Five strictly correlated electrons in a dome-shaped cloud with a Gaussian core

In continuous three-dimensional space, five electrons have a density ρ that is the sum of a part ∝ exp(−r²), holding 1, and a part ∝ (1 − r²/36)^(3/2) for r < 6, holding 4. Pairs at distance d repel with w = exp(−d/2)/d. V is the least mean repulsion of any plan, a joint distribution of the 5 positions with density ρ.

Bounds on V are rounded outwards (lower ones down, upper ones up), and percentages come from the printed numbers.

A first bound uses only ∫r²ρ = 1·1.5 + 4·13.5 = 55.5. As Σ_{i<j} d² = 5Σ|r_i|² − |Σr_i|², the mean d² of the 10 pairs is at most (1/2)·55.5 = 27.75, and since w is falling and convex in d², V is at least 10 times w at that d²: V ≥ 0.136.

Upper bounds. The mean number N(r) within r is 1, 2, … at r = 1.51, 2.68, 3.56, 4.37. Cut ρ into 2000 thin shells of equal weight, deal them into 400 equally likely configurations, optimize each one's angles and rotate it at random. Placing electrons at N(r) = t, 1 + t, 2 + t, … for 0 < t < 1 gives V ≤ 0.279189, the zigzag t, 2 − t, 2 + t, 4 − t, 4 + t gives 0.259694, and annealing the deal gives 0.258757 (9 s).

Lower bounds. Suppose w ≥ g = u(r) + u(r′) + Σ_{l≤L} K_l(r, r′) P_l(cos θ) at all radii and mutual angles θ, where each kernel K_l is positive semidefinite. Summed over all pairs and self-pairs, its term is a sum of squared multipole moments, which average at least those of ρ (zero for l > 0). So V ≥ 4∫ρu + ½∬ρρK₀ − ½Σ∫ρK_l(r, r). A semidefinite program finds g in 18 radial splines, and interval arithmetic checks it everywhere, lowering it slightly where needed. Gaps to the best plan are relative to its repulsion:
L | unknowns | V ≥ | gap | time | g at r = r′ = 3.1
0 | 171 | 0.160534 | 38% | 5 s | 0.0073
1 | 342 | 0.257113 | 0.64% | 6 s | 0.0237 + 0.0243 cos θ
2 | 513 | 0.258626 | 0.051% | 7 s | 0.0265 + 0.0277 cos θ + 0.0049 P₂
3 | 684 | 0.258631 | 0.049% | 7 s | 0.0266 + 0.0278 cos θ + 0.0050 P₂
4 | 855 | no gain | 0.049% | 8 s | 0.0266 + 0.0278 cos θ + 0.0050 P₂
Terms of g under 0.00005 in size are left out.

So 0.258631 ≤ V ≤ 0.258757. What follows is uncertified.

The bound's derivative approximates the Kantorovich potential v = δV/δρ; a trap −v would balance the repulsion. The last three columns are averages over the best plan, for an electron at r and for the count within r:
r | N(r) | ρ | v − v(5.2) | outward force | distance to nearest neighbour | count's variance
0.68 | 0.20 | 0.13 | 0.290 | 0.063 | 3.0 | 0.16
1.1 | 0.59 | 0.068 | 0.258 | 0.086 | 3.0 | 0.24
1.6 | 1.08 | 0.027 | 0.211 | 0.095 | 2.9 | 0.07
2.2 | 1.57 | 0.014 | 0.156 | 0.088 | 3.0 | 0.25
2.7 | 2.02 | 0.011 | 0.115 | 0.075 | 3.3 | 0.18
3.1 | 2.45 | 0.0094 | 0.0867 | 0.065 | 3.6 | 0.30
3.5 | 2.92 | 0.0080 | 0.0629 | 0.055 | 3.6 | 0.12
3.9 | 3.43 | 0.0066 | 0.0430 | 0.045 | 4.1 | 0.26
4.3 | 3.92 | 0.0051 | 0.0266 | 0.037 | 4.2 | 0.23
4.7 | 4.36 | 0.0036 | 0.0132 | 0.030 | 4.4 | 0.23
5.2 | 4.77 | 0.0019 | 0 | 0.023 | 5.0 | 0.18

How closely the rounded series for g follow w at r = r′ = 3.1:
θ | w | L = 1 | L = 2 | L = 3
15° | 0.8245 | 0.0472 | 0.0577 | 0.0580
30° | 0.2794 | 0.0447 | 0.0536 | 0.0538
45° | 0.1287 | 0.0409 | 0.0473 | 0.0475
60° | 0.0685 | 0.0359 | 0.0397 | 0.0399
75° | 0.0401 | 0.0300 | 0.0317 | 0.0318
90° | 0.0255 | 0.0237 | 0.0241 | 0.0241
105° | 0.0174 | 0.0174 | 0.0174 | 0.0174
120° | 0.0127 | 0.0116 | 0.0120 | 0.0121
150° | 0.0084 | 0.0027 | 0.0056 | 0.0056
180° | 0.0073 | −0.0006 | 0.0037 | 0.0038

Each program's dual is a relaxed pair distribution. In any plan 5 + 2⟨Σ_{i<j} P_l(cos θ)⟩ is a mean square, but these distributions need to keep it nonnegative only for l ≤ L:
l | L = 1 | L = 2 | L = 3 | plan
1 | 0.4 | 0.2 | 0.2 | 0.2
2 | −2.1 | 0.5 | 0.5 | 0.5
3 | 9 | 6 | 7 | 7
4 | 9 | 9 | 9 | 7
5 | 0.6 | 1.1 | 1.3 | 3
6 | 5 | 7 | 6 | 4

Some of the plan's configurations, as radii and angles from the outermost, with their repulsion before rounding:
4.4 at 0°, 3.6 at 120°, 3.5 at 117°, 2.7 at 102°, 0.52 at 52°: repulsion 0.254
4.6 at 0°, 4.1 at 135°, 3.3 at 110°, 2.3 at 97°, 0.80 at 67°: repulsion 0.257
4.7 at 0°, 4.4 at 150°, 2.7 at 101°, 2.2 at 96°, 1.0 at 73°: repulsion 0.261
5.1 at 0°, 4.0 at 147°, 3.1 at 107°, 1.8 at 87°, 1.2 at 73°: repulsion 0.260
5.3 at 0°, 4.0 at 149°, 3.1 at 107°, 1.6 at 82°, 1.4 at 77°: repulsion 0.261